A Landau-level droplet of six bosons at L = 6 with Gaussian repulsion: bounds from pair numbers

Six bosons in the plane are restricted to one Landau level, with orbitals of angular momentum 0, 1, 2, … and total angular momentum L = 6, which leaves 11 states. A pair of relative angular momentum m (even) has the energy V_m = (3/4)^m, as for a Gaussian potential in the lowest level. Bound the least interaction energy E.

After allowing for any numerical error, bounds are rounded outwards (lower ones down, upper ones up).

The energy is Σ V_m n_m, where n_m ≥ 0 is the mean number of pairs with that m, so conditions on the n_m bound it from below. The m of the 15 pairs sum to 6/2 times the part of L that isn't in the centre of mass, so Σ m n_m ≤ 6·6/2 = 18, a mean m ≤ 6/5. The optimum, on the convex hull of V_m, is n₀ = 6 and n₂ = 9, with V₀ = 1 and V₂ = 9/16, so E ≥ 6·1 + 9·(9/16) → 11.062.

The guiding-centre structure factor at wave number √x is a mean square. Averaged over directions, that says S(x) = 3 exp(x/2) + Σ n_m L_m(x) ≥ 0, with Laguerre's L_m. That optimum satisfies this at all 19 points tried, so nothing is gained.

From above, the best single configuration, in the orbitals 1⁶ (exponents are occupations), has n₀, n₂, …, n₆ ≈ 7.50, 7.50, 0, 0 and, from all its unrounded n_m, E ≤ 11.719. Diagonalization gives 6.00, 9.00, 0, 0 and E ≤ 11.063. So the pair bound is already sharp, to within 10⁻⁶ before rounding.

For L = 3 to 8, the best of these methods, rerun at each L, put E in [13.031, 13.032], [12.375, 12.376], [11.718, 11.719], [11.062, 11.063], [10.406, 10.868], [9.838, 10.220]. So it falls strictly on reaching L = 4, 5, 6, 7 and 8, where the lowest state can't be a centre-of-mass excitation.